Moment hierarchy for the mixed-field Ising antiferromagnet on the pendant-spin Shastry–Sutherland lattice, J = (1, 1, 1), g = 3, h = 1.5

Spins 1/2 with Pauli matrices X, Y, Z sit on the infinite Shastry–Sutherland lattice with one extra site hanging from every site. Its 2D cell has eight sites (A1 to A4, B1 to B4), and A2(−1,0) is A2 shifted by (−1,0) cells. Each cell's 14 bonds form three symmetry classes:
class 1, J₁ = 1: A1–A2, A1–A2(−1,0), A1–A4, A1–A4(0,1), A2–A3, A2–A3(0,1), A3–A4, A3–A4(1,0) (making a connected net)
class 2, J₂ = 1: A1–A3(−1,1), A2–A4 (making dimers)
class 3, J₃ = 1: A1–B4, A2–B3, A3–B1, A4–B2 (to the pendant sites, making dimers)
H = Σ J ZᵢZⱼ − h Σ Xᵢ − g Σ Zᵢ counts each bond once, with g = 3 and h = 1.5. Bound the ground-state energy per site, e.

Bounds and proved ranges are rounded outwards (lower ends down, upper ends up), and a tiny safety margin can shift even round values. Gaps and percentages come from the printed numbers.

Let z₁, z₂, z₃ be the means of ⟨ZZ⟩ over each class, x(A), x(B) those of ⟨X⟩ over each letter's sites and m(A), m(B) those of ⟨Z⟩ over each letter's sites. Then e = z₁ + 0.25 z₂ + 0.5 z₃ − 0.75 x(A) − 0.75 x(B) − 1.5 m(A) − 1.5 m(B). Squares give a first bound. Products are symmetrized, so that anticommuting strings cancel, and a string outside H is bounded by ±1.
Call A1 site 0 and A2, A4, A2(−1,0), A4(0,1), A3(−1,1), B4 sites 1 to 6, with T₁ = Z₀Z₁+Z₀Z₂+Z₀Z₃+Z₀Z₄, T₂ = Z₀Z₅, T₃ = Z₀Z₆, T₄ = X₀ and T₅ = Z₀. For V = −1.58 − 0.31 T₁ − 0.27 T₂ + T₄ + 0.71 T₅,
  0 ≤ V² = 2.4964 + 0.9796 T₁ + 0.8532 T₂ − 3.16 T₄ − 2.2436 T₅ + 0.0961 T₁² + 0.1674 T₁T₂ − 0.62 T₁T₄ − 0.4402 T₁T₅ + 0.0729 T₂² − 0.54 T₂T₄ − 0.3834 T₂T₅ + T₄² + 1.42 T₄T₅ + 0.5041 T₅².
On average T₁ = 4z₁, T₂ = z₂, T₄ = x(A), T₅ = m(A), T₁² ≤ 14 + 2z₂, T₁T₂ ≤ 2 + 2z₁, T₁T₄ = 0, T₁T₅ = 4m(A), T₂² = 1, T₂T₄ = 0, T₂T₅ = m(A), T₄² = 1, T₄T₅ = 0 and T₅² = 1, so 4.2532 z₁ + 1.0454 z₂ − 3.16 x(A) − 4.3878 m(A) ≥ −5.7536.
Call B1 site 0 and A3 site 1, with T₁ = Z₀Z₁, T₂ = X₀ and T₃ = Z₀. For V = −1.1 − 0.33 T₁ + 0.5 T₂ + T₃,
  0 ≤ V² = 1.21 + 0.726 T₁ − 1.1 T₂ − 2.2 T₃ + 0.1089 T₁² − 0.33 T₁T₂ − 0.66 T₁T₃ + 0.25 T₂² + T₂T₃ + T₃².
On average T₁ = z₃, T₂ = x(B), T₃ = m(B), T₁² = 1, T₁T₂ = 0, T₁T₃ = m(A), T₂² = 1, T₂T₃ = 0 and T₃² = 1, so 0.726 z₃ − 1.1 x(B) − 0.66 m(A) − 2.2 m(B) ≥ −2.5689.
Multiplying by 0.2351 and 15/22 and adding gives e ≥ −3.1042 + R, with the remainder R = 0.00008 z₁ + 0.00423 z₂ + 0.005 z₃ − 0.00709 x(A) − 0.01843 m(A) (rounded away from zero). Since z₁ ≥ −1, z₂ ≥ −1, z₃ ≥ −1, x(A) ≤ 1 and m(A) ≤ 1, R ≥ −0.03483. So e ≥ −3.1391.

Any state bounds e from above. These repeat a unit along the given cell vectors, perhaps with commuting or disjoint gates on top, so that interval arithmetic can evaluate them on the infinite lattice.
optimized unit | repeated by | e ≤
eight unentangled spins | (1,0) (0,1) | −2.7047
eight spins with 14 commuting gates exp(−iθSᶻSᶻ), one a bond, in local axes | (1,0) (0,1) | −2.7316
one 8-site cluster | (1,0) (0,1) | −2.7220
one 16-site cluster joined by two 4-site gates | (1,0) (0,2) | −2.7381

The matrix ⟨P†Q⟩ over any list of operators is positive semidefinite in every state. A ground state averaged over symmetries keeps its energy, so entries can be equated under translations and 8 point operations, and many vanish or coincide by spin symmetries and time reversal. Optimizing over the remaining entries, or moments, is a semidefinite program, whose dual certificate is verified in interval arithmetic. Lists are centred on A1 and B1, with 1 included, and reach is the sum of an operator's sites' distances from the centre, in bonds. For example, with A1, A2, A3(−1,1), B4 as sites 0 to 3, the matrix's real part includes
P \ Q | Z₀ | Z₁ | Z₂ | Z₃ | iY₀
Z₀ | 1 | z₁ | z₂ | z₃ | x(A)
Z₁ | z₁ | 1 | ⟨Z₁Z₂⟩ | ⟨Z₁Z₃⟩ | 0
Z₂ | z₂ | ⟨Z₁Z₂⟩ | 1 | ⟨Z₂Z₃⟩ | 0
Z₃ | z₃ | ⟨Z₁Z₃⟩ | ⟨Z₂Z₃⟩ | 1 | 0
iY₀ | x(A) | 0 | 0 | 0 | 1

rung | operators added (how many at each centre) | moments | e ≥ | relative gap to −2.7381 | seconds
1 | X, Y, Z to reach 1 (21+6); H's own bond strings to reach 1 (6+1) | 74 | −2.8006 | 2.3% | <0.1
2 | X, Y, Z to reach 2 (69+21); H's own bond strings to reach 2 (9+1) | 329 | −2.7850 | 1.7% | 0.2
3 | other Pauli strings on bonds to reach 2 (72+8) | 1187 | −2.7639 | 0.94% | 1
4 | X, Y, Z to reach 4 (261+150); H's own bond strings to reach 4 (37+9) | 4251 | −2.7601 | 0.80% | 36

Starting from rung 3's −2.7639, each group of operators is either dropped or extended by one shell, and the extensions' gains were used to choose rung 4:
operators | e ≥ if dropped | next reach (how many) | moments | e ≥ if extended
X, Y, Z | −2.7892 | 3 (150+69) | 2256 | −2.7618
H's own bond strings | −2.7659 | 3 (28+6) | 1537 | −2.7633
other Pauli strings on bonds | −2.7850 | not run | – | –
Dropping X, Y, Z costs most, 0.0253 or 98% of that rung's gap. Of the extensions that were run, that of X, Y, Z gains most, 0.0021 or 8.1% of that rung's gap.

Rung 4 raises the −3.1391 worked out above to −2.7601, with a separate certificate that isn't printed. So −2.7601 ≤ e ≤ −2.7381, which is 0.0334 to 0.0554 below the unentangled state's −2.7047. Diagonalizing 16 sites with periods (1,1) (1,−1) gives an uncertified −2.7469. Minimizing and maximizing a mean under rung 3 and e ≤ −2.7381 bounds it too.
symmetry-averaged mean | rung 4, uncertified | best trial state | proved range
z₁ | −0.269 | −0.314 | −0.553 to −0.062
z₂ | 0.013 | 0.244 | −0.273 to 0.525
z₃ | 0.160 | 0.149 | not run
x(A) | 0.722 | 0.733 | not run
x(B) | 0.502 | 0.499 | not run
m(A) | 0.247 | 0.231 | not run
m(B) | 0.858 | 0.860 | 0.743 to 0.940
ZZ on A1–A3(−1,0) (2 steps) | 0.277 | not run | 0.037 to 0.598
ZZ on A1–B2 (2 steps) | 0.234 | not run | 0.102 to 0.373
ZZ on A1–B1(−1,0) (3 steps) | 0.196 | not run | 0.025 to 0.356
ZZ on A1–B1 (3 steps) | 0.186 | not run | not run
ZZ on A1–B2(1,0) (4 steps) | 0.227 | not run | not run

At other values of h, rung 3 and a state with commuting gates, its repeating unit and angles chosen afresh for each row, give these bounds, beside some of the rung's uncertified means:
h | e ≥ | e ≤ | relative gap | x(A) | x(B) | ZZ on A1–A3(−1,0)
0 | −2.2501 | −2.2499 | 0.0089% | 0.00 | 0.00 | 0.47
0.5 | −2.3144 | −2.3093 | 0.22% | 0.31 | 0.20 | 0.48
1 | −2.4951 | −2.4750 | 0.81% | 0.55 | 0.37 | 0.38
2 | −3.0994 | −3.0729 | 0.86% | 0.83 | 0.61 | 0.18
2.5 | −3.4771 | −3.4615 | 0.45% | 0.89 | 0.69 | 0.14
3.5 | −4.3030 | −4.2959 | 0.17% | 0.93 | 0.79 | 0.10